Ground-state bootstrap of coupled anharmonic modes

On the whole of ℝ³, with ħ = 1, H = ½(p_x² + p_y² + p_z²) + V and
  V = x² + x⁴ + 0.5y² + 0.5y⁴ − 0.5z² + 0.25z⁴ − 0.25x²yz + x²z − 0.1y³z.
Bound the ground energy E₀ on both sides.

Bounds, including derived ones, are rounded outwards (lower ones down, upper ones up). Widths, growth factors and percentages come from the printed numbers, and keep two significant digits.

The ground state is invariant under x → −x. The partial derivatives of V are
  V_x = 4x³ − 0.5xyz + 2xz + 2x
  V_y = −0.25x²z + 2y³ − 0.3y²z + y
  V_z = −0.25x²y − 0.1y³ + z³ + x² − z
Stationarity, ⟨[H, O]⟩ = 0, gives
  O = xp_x: ⟨p_x²⟩ = 4⟨x⁴⟩ − 0.5⟨x²yz⟩ + 2⟨x²z⟩ + 2⟨x²⟩
  O = yp_y: ⟨p_y²⟩ = −0.25⟨x²yz⟩ + 2⟨y⁴⟩ − 0.3⟨y³z⟩ + ⟨y²⟩
  O = zp_z: ⟨p_z²⟩ = −0.25⟨x²yz⟩ − 0.1⟨y³z⟩ + ⟨z⁴⟩ + ⟨x²z⟩ − ⟨z²⟩
  O = p_y: −0.25⟨x²z⟩ + 2⟨y³⟩ − 0.3⟨y²z⟩ + ⟨y⟩ = 0
  O = p_z: −0.25⟨x²y⟩ − 0.1⟨y³⟩ + ⟨z³⟩ + ⟨x²⟩ − ⟨z⟩ = 0
So E₀ = ⟨ε⟩, with ε = 3x⁴ − 0.75x²yz + 1.5y⁴ − 0.3y³z + 0.75z⁴ + 2.5x²z + 2x² + y² − z².

Every state has ⟨O†O⟩ ≥ 0, and the ground state also has ⟨O†[H, O]⟩ ≥ 0, as O cannot lower its energy. For O = ∂_x + W, with a polynomial W, these are ⟨P⟩ ≥ 0 and ⟨N⟩ ≥ 0, where
  P = xV_x + W² − W_x, N = ½V_xx − 2WV_x + 0.5|∇W|², and likewise in the other variables.

From below:
  O = ∂_x + 1.7x − 0.1xy + 0.2xz: P₁ = 4x⁴ + 0.01x²y² − 0.54x²yz + 0.04x²z² − 0.34x²y + 2.68x²z + 4.89x² + 0.1y − 0.2z − 1.7
  O = ∂_y − 0.1 + 1.3y + 0.2x²: P₂ = 0.04x⁴ − 0.25x²yz + 2y⁴ − 0.3y³z + 0.52x²y − 0.04x² + 2.69y² − 0.26y − 1.29
  O = ∂_z − 0.1y + 0.4z + 1.3x² − 0.1yz − 0.3z²: P₃ = 1.69x⁴ − 0.51x²yz − 0.78x²z² − 0.1y³z + 0.01y²z² + 0.06yz³ + 1.09z⁴ − 0.26x²y + 2.04x²z + 0.02y²z − 0.02yz² − 0.24z³ + 0.01y² − 0.08yz − 0.84z² + 0.1y + 0.6z − 0.4
  ε − 0.5P₁ − 0.5P₂ − 0.5P₃ = 0.135x⁴ − 0.005x²y² − 0.1x²yz + 0.37x²z² + 0.5y⁴ − 0.1y³z − 0.005y²z² − 0.03yz³ + 0.205z⁴ + 0.04x²y + 0.14x²z − 0.01y²z + 0.01yz² + 0.12z³ − 0.425x² − 0.35y² + 0.04yz − 0.58z² + 0.03y − 0.2z + 1.695
This equals 1.11 + Σ vᵀGv, where the positive pivots of G's Gaussian elimination show that it is a sum of squares:
  v = (z², yz, y², x², z, y, 1), G = [0.205, −0.015, −0.018, 0.15825, 0.06, −0.0019, −0.306; −0.015, 0.031, −0.05, −0.0089, 0.0069, −0.0075, 0.0322; −0.018, −0.05, 0.5, −0.0415, 0.0025, 0, −0.19; 0.15825, −0.0089, −0.0415, 0.135, 0.0481, 0.002, −0.2307; 0.06, 0.0069, 0.0025, 0.0481, 0.032, −0.0122, −0.1; −0.0019, −0.0075, 0, 0.002, −0.0122, 0.03, 0.015; −0.306, 0.0322, −0.19, −0.2307, −0.1, 0.015, 0.585], pivots ≈ 0.21, 0.030, 0.41, 0.011, 0.0079, 0.017, 0.017
  v = (xz, xy, x), G = [0.0535, −0.0411, 0.0219; −0.0411, 0.078, 0.018; 0.0219, 0.018, 0.0364], pivots ≈ 0.054, 0.046, 0.0013
Hence E₀ ≥ 1.11.

From above:
  O = ∂_x + 2.8x: N₄ = −22.4x⁴ + 2.8x²yz − 11.2x²z − 5.2x² − 0.25yz + z + 4.92
  O = ∂_y + 2y: N₅ = x²yz − 8y⁴ + 1.2y³z − y² − 0.3yz + 2.5
  O = ∂_z + 2z: N₆ = x²yz + 0.4y³z − 4z⁴ − 4x²z + 5.5z² + 1.5
  −ε − 0.2N₄ − 0.3N₅ − 0.2N₆ = 1.48x⁴ − 0.31x²yz + 0.9y⁴ − 0.14y³z + 0.05z⁴ + 0.54x²z − 0.96x² − 0.7y² + 0.14yz − 0.1z² − 0.2z − 2.034
This equals −2.56 + vᵀGv:
  v = (z², yz, y², x², z, 1), G = [0.05, 0, −0.03, 0, 0, −0.09; 0, 0.06, −0.07, −0.155, 0, 0.07; −0.03, −0.07, 0.9, 0, 0, −0.35; 0, −0.155, 0, 1.48, 0.27, −0.48; 0, 0, 0, 0.27, 0.08, −0.1; −0.09, 0.07, −0.35, −0.48, −0.1, 0.526], pivots ≈ 0.050, 0.060, 0.80, 1.0, 0.0098, 0.018
Hence E₀ ≤ 2.56.

Give weight 1 to x, y and z and weight 2 to each momentum. Both conditions, for all O up to a total weight, and stationarity, for products of two such O, form a semidefinite program in the moments. Its least and greatest ⟨H⟩ bound E₀, and its duals are checked exactly. The width between the bounds is relative to the zero-point energy, E₀ − min V ≈ 1.95.

constraints | free moments | lower | upper | width | seconds
⟨V⟩ with position moments only | 21 | −0.2501 | none | — | 0.03
weight 2, without ⟨O†[H, O]⟩ ≥ 0 | 18 | 1.22 | none | — | 0.04
weight 2 (13 operators) | 28 | 1.22 | 2.41 | 0.61 | 0.06
weight 3 (32 operators) | 78 | 1.687 | 1.81 | 0.063 | 0.4
weight 4 (71 operators) | 149 | 1.70183 | 1.7077 | 0.0030 | 6
weight 5 (140 operators) | 297 | 1.70197220 | 1.701998 | 1.3×10⁻⁵ | 74

Trial states give E₀ ≤ 1.717 (Hartree product) and E₀ ≤ 1.70197313 (24 oscillator states a variable). The bootstrap's upper bound passes the first at weight 4.

With constraints left out at weight 3, each bound's distance from the opposite end of the best interval, [1.70197220, 1.70197313], grows by the factor in brackets:

restriction | lower | upper
momenta appear in no product | 1.677 (×1.7) | 2.38 (×6.3)
⟨O†O⟩ only without momenta | 0.19 (×100) | 2.33 (×5.8)
⟨O†[H, O]⟩ ≥ 0 only to weight 2, stationarity kept | 1.22 (×32) | 2.41 (×6.6)
⟨O†O⟩ only to weight 2 | 1.22 (×32) | 2.39 (×6.4)
no O of weight 3 acts on y | 1.54 (×11) | 2.01 (×2.9)

The same constraints bound other means. The further columns are uncertified.

mean of | certified at weight 3 | a loose optimum at weight 2, without ⟨O†[H, O]⟩ ≥ 0 | Hartree product state
y | [−0.041, −0.014] | −0.011 | −0.024
z | [−0.58, −0.29] | −0.13 | −0.43
x² | [0.248, 0.274] | 0.3019 | 0.25
y² | [0.301, 0.312] | 0.39 | 0.31
z² | [0.72, 0.93] | 1.23 | 0.77
x²y² | [0.074, 0.096] | 0.12 | 0.078
yz | [0.023, 0.057] | 0.062 | 0.010
x²z² | [0.202, 0.293] | 0.37 | 0.20
x⁴ | [0.181, 0.210] | 0.1113 | 0.18

The loose optimum has ⟨x⁴⟩/⟨x²⟩² = 1.22, while the true ratio is in [2.4, 3.5]. The variance of y is at least 0.299, so the dipole sum rule makes its polarizability at least 4 × 0.299² ≥ 0.357. A Gaussian with variances 0.24, 0.3 and 0.51, centred at (0, −0.02, −0.36), gives E₀ ≤ 1.7721, above the best upper bound by 3.6% of the zero-point energy.